24 + 12 + 2 unequal charges on the sphere S³ with the logarithmic repulsion −ln r

38 classical particles lie on the unit sphere in ℝ⁴: 24 of kind A with charge q = 1, 12 of kind B with charge q = 2 and 2 of kind C with charge q = 4. A pair at chord distance r has the energy qq′ times −ln r. Enclose the lowest total energy E₀.

Bounds are rounded outwards (lower ones down, upper ones up). Unless stated otherwise, gaps come from the printed bounds.

With t = x·y = 1 − r²/2, two unit charges have f(t) = −½ ln(2 − 2t). The zonal polynomials of S³ are P₁ = t, P₂ = (4t² − 1)/3, P₃ = 2t³ − t, P₄ = (16t⁴ − 12t² + 1)/5, … By the addition theorem, Σ_ij z_i z_j P_k(t_ij) ≥ 0 for any weights z.

First take z = q. Then any h = Σ c_k P_k ≤ f with c₁, c₂, … ≥ 0 gives E₀ ≥ [3136c₀ − 104h(1)]/2, as Σq = 56 and Σq² = 104. That is the Delsarte–Yudin problem for M = 392/13 ≈ 30.154 equal particles. If their low multipoles vanished, a particle's partners would have Σ t^j = M⟨t^j⟩ − 1, with the uniform average ⟨t^j⟩, that is −1, 6.5385, −1, 2.7692, −1, 1.3558, … The best h of degree m touches f at the nodes t of their Gauss or Radau rule, with weights w, and proves 52 Σ w f. The table uses the unrounded t and w.
m | t (w) | f(t) | lower bound
1 | −0.034 (29.15) | −0.3634 | −551.0
2 | −1 (5.63), 0.197 (23.53) | −0.6931, −0.2370 | −492.9
3 | −0.533 (13.8), 0.413 (15.36) | −0.5601, −0.07989 | −465.6
4 | −1 (1.86), −0.339 (15.13), 0.492 (12.17) | −0.6931, −0.4925, −0.008210 | −459.54
5 | −0.759 (5.76), −0.151 (13.38), 0.539 (10.01) | −0.6291, −0.4170, 0.04081 | −457.36
6 | −1 (0.04), −0.754 (5.78), −0.149 (13.34), 0.540 (9.99) | −0.6931, −0.6276, −0.4160, 0.04121 | −457.35

A single h touches f at the same t for all pairs, whatever their charges. Instead give pairs of the kinds a and b their own h_ab = c_ab + Σ G_k[a, b] P_k ≤ f. If the matrices G_k are positive semidefinite, each multipole term T_k = ½ Σ_ij q_i q_j G_k[a_i, a_j] P_k(t_ij) is nonnegative, and E is a constant plus Σ_pairs qq′(f − h_ab) + Σ T_k. A certificate of degree 3, checked in interval arithmetic, is
h_AA = −0.27469 + 0.606 P₁ + 0.2479 P₂ + 0.1134 P₃
h_AB = −0.27514 + 0.5979 P₁ + 0.2389 P₂ + 0.0989 P₃
h_AC = −0.27748 + 0.5822 P₁ + 0.2191 P₂ + 0.0766 P₃
h_BB = −0.27607 + 0.5901 P₁ + 0.2303 P₂ + 0.0864 P₃
h_BC = −0.27911 + 0.5745 P₁ + 0.2112 P₂ + 0.0669 P₃
h_CC = −0.28314 + 0.5594 P₁ + 0.1937 P₂ + 0.0519 P₃
The G_k pass an exact positivity test, with determinants 3.5×10⁻⁹, 2.5×10⁻¹⁰, 1.6×10⁻⁹. The constant is qq′c_ab for each pair, less ½q² Σ_k G_k[a, a] for each particle:
E₀ ≥ 276 × (−0.27469) + 576 × (−0.27514) + 192 × (−0.27748) + 264 × (−0.27607) + 192 × (−0.27911) + 16 × (−0.28314) − 12 × 0.9673 − 24 × 0.9068 − 16 × 0.805 = −464.82388.

Semidefinite programs give the best certificates. The middle columns are the dual optimum's nearest shell with at least 0.05 partners, as t (partners), and are uncertified.
degree | A around A | A around B | A around C | B around B | B around C | C around C | lower bound | seconds
1 | −0.002 (23) | −0.021 (24) | −0.06 (24) | −0.04 (11) | −0.08 (12) | −0.121 (1) | −550.8 | 0.1
2 | 0.246 (18.83) | 0.217 (19.65) | 0.155 (17.06) | 0.188 (8.42) | 0.124 (10.79) | 0.056 (1) | −492.5 | 0.2
3 | 0.489 (13.02) | 0.443 (10.88) | 0.339 (13.73) | 0.397 (6.72) | 0.292 (7.02) | 0.187 (0.4) | −464.8 | 0.2
5 | 0.665 (7.86) | 0.584 (5.94) | 0.402 (10.72) | 0.507 (5.16) | 0.337 (6.11) | 0.19 (0.72) | −455.63 | 0.4
7 | 0.693 (7.41) | 0.599 (5.43) | 0.48 (1.5) | 0.504 (4.31) | 0.38 (9.21) | 0.255 (1) | −454.879 | 0.5
12 | 0.691 (8) | 0.606 (4.49) | 0.47 (1.14) | 0.517 (4.51) | 0.379 (9.52) | 0.251 (1) | −454.825 | 1.1
20 | 0.691 (8) | 0.606 (4.49) | 0.47 (1.14) | 0.517 (4.51) | 0.379 (9.52) | 0.251 (1) | −454.825 | 2.0

The best of 800 numerical descents has its nearest pairs in these ranges (up to four in a row).
pairs | t (partners) | energy of all such pairs
A around A | 0.77 to −0.96 (23) | −67.847
A around B | 0.69 to 0.41 (6.5), 0.34 to −0.8 (16.42), −0.87 to −0.99 (1.08) | −170.830
A around C | 0.52 to 0.43 (6.5), 0.31 (0.5), −0.02 to −0.46 (13.5), −0.54 (0.5) | −68.384
B around B | 0.58 to 0.45 (3.83), 0.13 to 0.09 (0.33), −0.003 to −0.13 (2.33), −0.19 to −0.39 (2.5) | −79.163
B around C | 0.41 to 0.28 (6), −0.2 (0.5), −0.36 to −0.5 (3.5), −0.76 to −0.83 (1.5) | −65.061
C around C | 0.25 (1) | −3.241
So −454.825 ≤ E₀ ≤ −454.526. Relative to the correlation energy (the 75.53 saved over random positions), the gap is 3.7% with a single h of degree 6, and with matrices 127% at degree 1, 50% at 2, 14% at 3, 1.5% at 5, 0.47% at 7, 0.40% at 12 and 0.40% at 20.

From unrounded values, the last gap comes from f − h on AB pairs (21%), f − h on AA pairs (14%), T₇ (12%), T₆ (9%) and other terms, each no larger (44% in all). In the degree-20 certificate, the top eigenvectors of G₁, G₂, …, times the charges, weight a C 3.78, 3.25, 2.41, 1.31, 0.09, −1 times as much as an A, against the charge ratio 4.